Bose–Bose mixture on the strained honeycomb lattice at filling 1/2 + 1/2

Each site of the infinite strained honeycomb lattice (zigzag chains, joined by vertical bonds) holds any number of bosons a and b, with n = n_a + n_b. A site has 2 zigzag bonds and 1 vertical bond.
H = −Σ_zigzag K_ij − 2 Σ_vertical K_ij + Σ u_i, with K_ij = a_i†a_j + b_i†b_j + h.c. and u = 2n_a(n_a − 1) + 2n_b(n_b − 1) + 3n_a n_b.
Bound e, the lowest energy per site at mean density ⟨n_a⟩ = 1/2 and ⟨n_b⟩ = 1/2.

Bounds and percentage ranges are rounded outwards (lower ends down, upper ends up). Gaps and other percentages come from the printed numbers.

Anderson's bound writes H as a sum of overlapping cluster Hamiltonians h, each at least its lowest level. A chemical potential handles the density: replacing u by v = u + n shifts e by 1. Each h conserves N = Σ n, so small N can be diagonalized (levels at or near the minimum are rounded down, to certified floors). For the tail of large N, h is bounded by a sum of one-site floors, since ±K_ij ≤ n_i + n_j, and minimizing over the composition gives u ≥ (7/4)n² − 2n. Of the coefficients of n_a and n_b, the lower is used for n.
A zigzag bond has h = −K₁₂ + ¼(v₁ + v₂). On |a, b⟩, |ab, 0⟩ (symmetrized) it is [1/2, −2; −2, 5/4]. For N = 0…4 the lowest levels, with their (N_a, N_b), are 0, −0.75 (1, 0), −1.1599 (1, 1), −1.109 (2, 1), −0.69 (2, 2). For whole n the floor is 0.4375n² − 1.25n ≥ n − 2.8125 on each end, so h ≥ N − 5.625, which is at least −0.625 from N = 5 on.
A vertical bond has 2 times the h of a zigzag bond.
So e ≥ −1 − 1.1599 + 1/2 × (−2.3198) ≥ −3.320.

For the star of bonds around a site, let h be 0.61u + 0.64n_a + 0.62n_b at the centre, plus the mean of 0.17u + 0.62n_a + 0.58n_b − K over its 2 zigzag neighbours, plus 0.22u + 0.52n_a + 0.49n_b − K for its vertical neighbour. For N = 0…9 the lowest levels, with their (N_a, N_b), are 0, −0.712 (0, 1), −1.081 (1, 1), −1.233 (1, 2), −1.2356 (2, 2), −1.105 (2, 3), −0.843 (3, 3), −0.46 (3, 4), 0.052 (4, 4), 0.68 (4, 5). For whole n the floor is 1.0675n² − 2.6n ≥ 0.6n − 2.1325 on the centre, 0.14875n² − 0.38n ≥ 0.6n − 1.60125 on each of 2 tips and 0.385n² − 0.95n ≥ 0.6n − 1.56 on one tip, so h ≥ 0.6N − 6.895, which is at least −0.895 from N = 10 on. The stars add up to H with u replaced by u + 1.78n_a + 1.69n_b, so e ≥ −1.735 − 1.2356 ≥ −2.971.

Trial states bound e from above. The best Gutzwiller product of one-site states that was found has probabilities P(0), P(1), … ≈ 0.273, 0.490, 0.204, 0.031, 0.002, <0.001, … with |⟨a⟩| = 0.68 and |⟨b⟩| = 0.68. From its unrounded amplitudes, on-site energy 1.071 and hopping −3.737 give e ≤ −2.666. Products of clusters of 2 sites, holding all the vertical bonds, give −2.715.

In the table, a cluster's bonds first have equal weights within a class, each with its share of its ends. Then each u, n_a, n_b and bond gets its own weight. The chemical potential is optimized for every entry. Sectors up to the listed N (lower for a row's smaller clusters) are certified one by one, on symmetric states, which hold the lowest level by Perron–Frobenius. Gaps from the reweighted bounds to −2.715 are relative to T = 3.73, the size of the hopping energy in the cluster product.
clusters | sites | N ≤ | states in the largest sector | e ≥ (equal) | e ≥ (reweighted) | gap | seconds
bonds | 2, 2 | 18 | 50 | −3.320 | −3.320 | 16% | 2
pairs of adjacent bonds of one class + vertical bonds | 3, 2 | 8 | 117 | −3.193 | −3.163 | 12% | 0.5
stars | 4 | 10 | 1640 | −2.977 | −2.971 | 6.9% | 3

Once averaged over the lattice's symmetries, a state has the same ⟨n⟩, ⟨u⟩ and ⟨K⟩ throughout each class, and reweighting exploits that. The optimum of the equally weighted stars has these uncertified averages:
part | averages | its best share of the class's u or K
α: 1 site of degree 3 | ⟨n⟩ = 1.00, ⟨u⟩ = 0.90 | 0.61
β: 2 sites of degree 1 | ⟨n⟩ = 1.00, ⟨u⟩ = 0.79 | 0.17
γ: 1 site of degree 1 | ⟨n⟩ = 1.01, ⟨u⟩ = 0.84 | 0.22
2 zigzag bonds α–β | ⟨K⟩ = 1.89 | 1.00
1 vertical bond α–γ | ⟨K⟩ = 1.94 | 1.00
After reweighting, ⟨u⟩ = 0.86 on sites, ⟨K⟩ = 1.90 on zigzag bonds and ⟨K⟩ = 1.93 on vertical bonds. Leaving the weights of n or of u unoptimized gives −2.972 or −2.977. With all weights free, also making equivalent sites agree on every P(n) up to n = 4 adds nothing visible. At the reweighted optimum (−2.971) the 4-site cluster has N = 4, and P(n) ≈ 0.243, 0.534, 0.205, 0.018, <0.001, … on a site of degree 3, against 0.264, 0.503, 0.204, 0.027, 0.002, <0.001, … in the cluster product. Thus −2.971 ≤ e ≤ −2.715, and the Gutzwiller bound is too high by 1.3% to 8.2% of T.

With the hopping scaled by s, using reweighted stars:
s | e ≥ | Gutzwiller e ≤
1/4 | −0.320 | −0.145
1/2 | −1.112 | −0.875
3/4 | −2.023 | −1.746
5/4 | −3.936 | −3.610
3/2 | −4.911 | −4.568
2 | −6.878 | −6.510
As e is concave in s, the true hopping energy at s = 1 is at least (−6.878 + 2.715)/1 = −4.163 and at most (−2.715 + 1.112)/0.5 = −3.206.